Density-matrix conditions for a 10-site piece of the triangular lattice in the Hubbard model

The sites, with one orbital each, lie on a triangular grid:

 1   2   3   4       5
   6   7       8   9
    10

The 13 nearest-neighbour bonds are 1–2–3–4, 6–7, 8–9, 1–6, 2–6, 2–7, 3–7, 4–8, 5–9, 6–10 and 7–10. The Hamiltonian is H = −t Σ hᵢⱼ + Σ εᵢnᵢ + U Σ nᵢ↑nᵢ↓, where hᵢⱼ = Σσ (c†ᵢσ cⱼσ + h.c.) hops along a bond. Here t = −1 and U = 8, so energies are in units of |t|. The site energy εᵢ is −2 on sites 2 and 7, and 0 elsewhere.

We bound E₀, the lowest energy of this finite lattice model with nine electrons and any spin, by minimizing ⟨H⟩ under conditions that every two-electron density matrix obeys. The dual solutions are verified in interval arithmetic.

Bounds are rounded outwards (lower ones down, upper ones up). Gaps, gains and their percentages come from the printed numbers.

The one-electron levels are −3.303, −2.677, −1.652, −1.377, −0.792, 0.180, 0.303, 1.053, 1.712 and 2.551, so nine free electrons leave an open shell, with one in the orbital at −0.792. The best determinant found gives E₀ ≤ −7.824 and a Lanczos vector of spin 1/2 over 52,920 determinants gives E₀ ≤ −9.043, a correlation energy of 1.219.

Averaged over spin rotations and the symmetry (1↔10, 2↔7), the one- and two-electron density matrices have 1526 distinct entries, which fix ⟨H⟩ and are tied by ⟨Σnᵢ⟩ = 9 and ⟨c†c(Σnᵢ − 9)⟩ = 0. Condition D asks for ⟨A†A⟩ ≥ 0 for every combination A of products cc, which gives blocks of 55 singlet and 45 triplet pairs. Alone, it lets all 36 electron pairs take the ground state of two electrons with the one-body terms divided by 8. That energy is at least −0.7062 for a singlet and −0.7476 for a triplet, so E₀ ≥ 36×(−0.7476) = −26.9136. This puts 4.50 electrons in one orbital.

Q does the same for c†c†, and G for c†c less a constant, with 100 charge and 100 spin operators. T1 and T2 ask for ⟨A†A + AA†⟩ ≥ 0 with A made of ccc or of c†cc, in which three-electron terms cancel. Here their terms lie on at most two sites or on one of the 18 connected triples. Symmetry splits the blocks further.

conditions | largest block | seconds | E₀ ≥ | gap/correlation energy
DQ | 39 | 2.0 | −13.345 | 353%
DG | 68 | 3.3 | −10.819 | 146%
DQG | 68 | 3.7 | −10.583 | 126%
DQG + T1 | 81 | 4.9 | −10.075 | 85%
DQG + T2 terms within a bond | 68 | 3.6 | −10.362 | 108%
DQG + T2 terms on any two sites | 188 | 5.2 | −9.944 | 74%
DQG + T1 + T2 | 251 | 13 | −9.658 | 50%

The optima found violate the missing conditions by these lowest eigenvalues, for A with a unit vector of coefficients over distinct products of spin orbitals.

optimum | Q (singlet, triplet) | G (charge, spin) | T1 (spin ½, 3/2) | T2 (spin ½, 3/2)
D | −3.5, −1.2 | −16, −3.8 | −3.5, −1.2 | −15, −3.6
DQ | imposed | −0.63, −0.75 | −0.16, −0.097 | −0.75, −0.75
DG | −0.069, −0.0059 | imposed | −0.12, −0.037 | −0.14, −0.084
DQG | imposed | imposed | −0.11, −0.024 | −0.12, −0.077
DQG + T1 | imposed | imposed | imposed | −0.055, −0.059

A most violated T2 operator at the DQG optimum has 0.3%, 70.0% and 29.7% of its weight on one, two and three sites. Of the 0.925 that T1 and T2 gain together, T1 alone brings 55% and T2 within bonds 24%. Taking one block out of DQG lowers its unrounded bound by 1.330 for D's singlets, 0.401 for G's spin block, 0.236 for Q's singlets, 0.092 for G's charge block and 0.038 for D's triplets, and by under 0.001 for Q's triplets. Some of the uncertified optimal moments compare with the symmetry-averaged trial state's as follows.

moment | DQ | DQG | all five | trial state
⟨n₁⟩ | 0.889 | 0.890 | 0.869 | 0.854
⟨n₂⟩ | 0.982 | 0.989 | 0.988 | 0.989
⟨n₃⟩ | 0.870 | 0.864 | 0.828 | 0.776
⟨n₄⟩ | 0.866 | 0.857 | 0.859 | 0.889
⟨n₅⟩ | 0.885 | 0.917 | 0.943 | 0.982
⟨n₁↑n₁↓⟩ | 0.008 | 0.012 | 0.016 | 0.010
⟨n₂↑n₂↓⟩ | 0.040 | 0.058 | 0.069 | 0.079
⟨n₃↑n₃↓⟩ | 0.009 | 0.020 | 0.029 | 0.028
⟨n₄↑n₄↓⟩ | 0.006 | 0.016 | 0.029 | 0.033
⟨n₅↑n₅↓⟩ | 0.005 | 0.011 | 0.019 | 0.023
⟨h₁₂⟩ | −0.851 | −0.668 | −0.673 | −0.790
⟨h₁₆⟩ | −0.947 | −0.675 | −0.611 | −0.321
⟨h₂₃⟩ | −0.739 | −0.640 | −0.667 | −0.671
⟨h₂₆⟩ | −0.363 | −0.437 | −0.448 | −0.542
⟨h₂₇⟩ | −0.669 | −0.483 | −0.421 | −0.230
⟨S₁·S₂⟩ | −0.534 | −0.231 | −0.241 | −0.357
⟨S₁·S₆⟩ | −0.666 | −0.230 | −0.165 | 0.100
⟨S₂·S₃⟩ | −0.372 | −0.183 | −0.174 | −0.168
⟨S₂·S₆⟩ | −0.062 | −0.046 | −0.068 | −0.155
natural occupation 4 | 1.690 | 1.453 | 1.387 | 1.386
natural occupation 5 | 0.976 | 1.004 | 1.072 | 1.025
natural occupation 6 | 0.204 | 0.478 | 0.487 | 0.569

As the electron number N varies, the first three rungs give these lower bounds.

N | best determinant | trial spin | E₀ ≤ | DQ | DG | DQG | last gap/correlation energy
5 | −9.799 | 3/2 | −10.103 | −10.930 | −10.340 | −10.316 | 70%
6 | −9.787 | 0 | −10.546 | −12.127 | −11.111 | −11.028 | 64%
7 | −9.509 | 1/2 | −10.627 | −13.013 | −11.523 | −11.401 | 69%
8 | −8.767 | 0 | −10.153 | −13.516 | −11.502 | −11.312 | 84%
9 | −7.824 | 1/2 | −9.043 | −13.345 | −10.819 | −10.583 | 126%
10 | −6.588 | 0 | −7.650 | −11.756 | −8.838 | −8.618 | 91%
11 | −2.073 | 1/2 | −3.186 | −6.800 | −5.051 | −4.130 | 85%